Two electrons in BeH₂⁴⁺, with neighbouring nuclei 0.6 bohr apart

Nuclei of charges 4, 1 and 1 are fixed at the corners of an equilateral triangle of side 0.6 bohr. In atomic units and in the continuum, an electron has h = −∇²/2 − Σ Zₖ/rₖ. Bound the lowest level E of H = h₁ + h₂ + 1/r₁₂.

Final and intermediate bounds are rounded outwards (lower ones down, upper ones up). Gaps come from the printed bounds.

1. The united atom. Sharing the kinetic energy and the repulsion as 2/3, 1/6, 1/6 makes H an average of ions of charge 6. Their bare ground state has ⟨r₁₂⟩ = 35/96, so Bazley's projection gives E ≥ −36 + min(96/35, 27/2) = −1164/35 ≥ −33.26.

2. The two lowest levels e₁ and e₂ of h. With K = (κ² − ∇²)/2, each 1/rₖ is K/κ on e^(−κrₖ) and at most K/(2κ) on its K-orthogonal complement (Coulomb Sturmians). In K's inner product their normalized overlap is S = (1 + κd)e^(−κd) at distance d. So h's nth level is at least −κ²/2 if Σ Zₖ + λₙ ≤ 2κ, where λₙ is the nth largest eigenvalue of SₖₗZₗ.
At κ = 5.06, S is at most 0.1939 (d = 0.6), and λ₁ is at most the largest row sum with the weights 1, 0.27, 0.27:
nucleus 1: 4 + 0.54·0.1939 ≤ 4.105
nuclei 2 and 3: 1 + (4.27·0.1939)/0.27 ≤ 4.067
As 6 + 4.105 ≤ 2·5.06, e₁ ≥ −5.06²/2 ≥ −12.81.
At κ = 3.68, S, rounded up by less than 0.001, is 0.353, and by interlacing λ₂ is at most the largest absolute row sum after removing nucleus 1:
nuclei 2 and 3: 1 + 0.353 = 1.353
As 6 + 1.353 ≤ 2·3.68, e₂ ≥ −6.78. Without repulsion, E ≥ −2·12.81 = −25.62.

3. Projecting on the unknown orbital. With Δ = e₂ − e₁, the dipole sum rule limits each coordinate's variance in h's ground state to 1/(2Δ), so ⟨r₁₂⟩ ≤ √(3/Δ) for two electrons in it. Bazley's bound 2e₁ + min(√(Δ/3), Δ) rises with both levels, so their lower bounds may stand in.
E ≥ −2·12.81 + min(√(6.03/3), 6.03) ≥ −24.21.

4. A trial state. Put both electrons in e^(−s) at nucleus 1, with s = 3.8r. Its kinetic energy is (1/2)·3.8², its self-repulsion is (5/8)·3.8, and its potential is 3.8·v(s), with v = 1/s − (1/s + 1)e^(−2s).
Charge 4 at the centre: v = 1.
Charge 2 at distance 0.6: s = 2.28 and v ≥ 0.42354.
So E ≤ 3.8² − 7.6·(4 + 2·0.42354) + (5/8)·3.8 ≤ −20.02.

Result: −24.21 ≤ E ≤ −20.02. Relative to the trial state's total binding, 20.02, the gaps are 66.1% (united atom), 28.0% (no repulsion) and 20.9% (sum rule). A Gaussian basis gives e₁ ≈ −11.38 and e₂ ≈ −4.88 (uncertified), with which step 3 would give −21.29. Every triplet lies above −12.81 − 6.78 = −19.59, so at least 0.43 above E.

Second case. Nuclei of charges 4, 1 and 1 are fixed at the corners of an equilateral triangle of side 0.8 bohr.

1. The united atom. As in the last case.

2. The two lowest levels e₁ and e₂ of h.
At κ = 5.04, S is at most 0.0893 (d = 0.8), and λ₁ is at most the largest row sum with the weights 1, 0.12, 0.12:
nucleus 1: 4 + 0.24·0.0893 ≤ 4.022
nuclei 2 and 3: 1 + (4.12·0.0893)/0.12 ≤ 4.066
As 6 + 4.066 ≤ 2·5.04, e₁ ≥ −5.04²/2 ≥ −12.71.
At κ = 3.61, S, rounded up by less than 0.001, is 0.217, and by interlacing λ₂ is at most the largest absolute row sum after removing nucleus 1:
nuclei 2 and 3: 1 + 0.217 = 1.217
As 6 + 1.217 ≤ 2·3.61, e₂ ≥ −6.52. Without repulsion, E ≥ −2·12.71 = −25.42.

3. Projecting on the unknown orbital.
E ≥ −2·12.71 + min(√(6.19/3), 6.19) ≥ −23.99.

4. A trial state. Put both electrons in e^(−s) at nucleus 1, with s = 3.7r. Its kinetic energy is (1/2)·3.7², its self-repulsion is (5/8)·3.7, and its potential is 3.7·v(s), with v = 1/s − (1/s + 1)e^(−2s).
Charge 4 at the centre: v = 1.
Charge 2 at distance 0.8: s = 2.96 and v ≥ 0.33424.
So E ≤ 3.7² − 7.4·(4 + 2·0.33424) + (5/8)·3.7 ≤ −18.54.

Result: −23.99 ≤ E ≤ −18.54. Relative to the trial state's total binding, 18.54, the gaps are 79.4% (united atom), 37.1% (no repulsion) and 29.4% (sum rule). A Gaussian basis gives e₁ ≈ −10.55 and e₂ ≈ −4.79 (uncertified), with which step 3 would give −19.71.

Third case. Nuclei of charges 4, 1 and 1 are fixed at the corners of an equilateral triangle of side 1.1 bohr.

1. The united atom. As in the last case.

2. The two lowest levels e₁ and e₂ of h.
At κ = 5.02, S is at most 0.0261 (d = 1.1), and λ₁ is at most the largest row sum with the weights 1, 0.035, 0.035:
nucleus 1: 4 + 0.07·0.0261 ≤ 4.002
nuclei 2 and 3: 1 + (4.035·0.0261)/0.035 ≤ 4.009
As 6 + 4.009 ≤ 2·5.02, e₁ ≥ −5.02²/2 ≥ −12.61.
At κ = 3.55, S, rounded up by less than 0.001, is 0.099, and by interlacing λ₂ is at most the largest absolute row sum after removing nucleus 1:
nuclei 2 and 3: 1 + 0.099 = 1.099
As 6 + 1.099 ≤ 2·3.55, e₂ ≥ −6.31. Without repulsion, E ≥ −2·12.61 = −25.22.

3. Projecting on the unknown orbital.
E ≥ −2·12.61 + min(√(6.3/3), 6.3) ≥ −23.78.

4. A trial state. Put both electrons in e^(−s) at nucleus 1, with s = 3.7r. Its kinetic energy is (1/2)·3.7², its self-repulsion is (5/8)·3.7, and its potential is 3.7·v(s), with v = 1/s − (1/s + 1)e^(−2s).
Charge 4 at the centre: v = 1.
Charge 2 at distance 1.1: s = 4.07 and v ≥ 0.24533.
So E ≤ 3.7² − 7.4·(4 + 2·0.24533) + (5/8)·3.7 ≤ −17.22.

Result: −23.78 ≤ E ≤ −17.22. Relative to the trial state's total binding, 17.22, the gaps are 93.1% (united atom), 46.5% (no repulsion) and 38.1% (sum rule). A Gaussian basis gives e₁ ≈ −9.84 and e₂ ≈ −4.47 (uncertified), with which step 3 would give −18.34.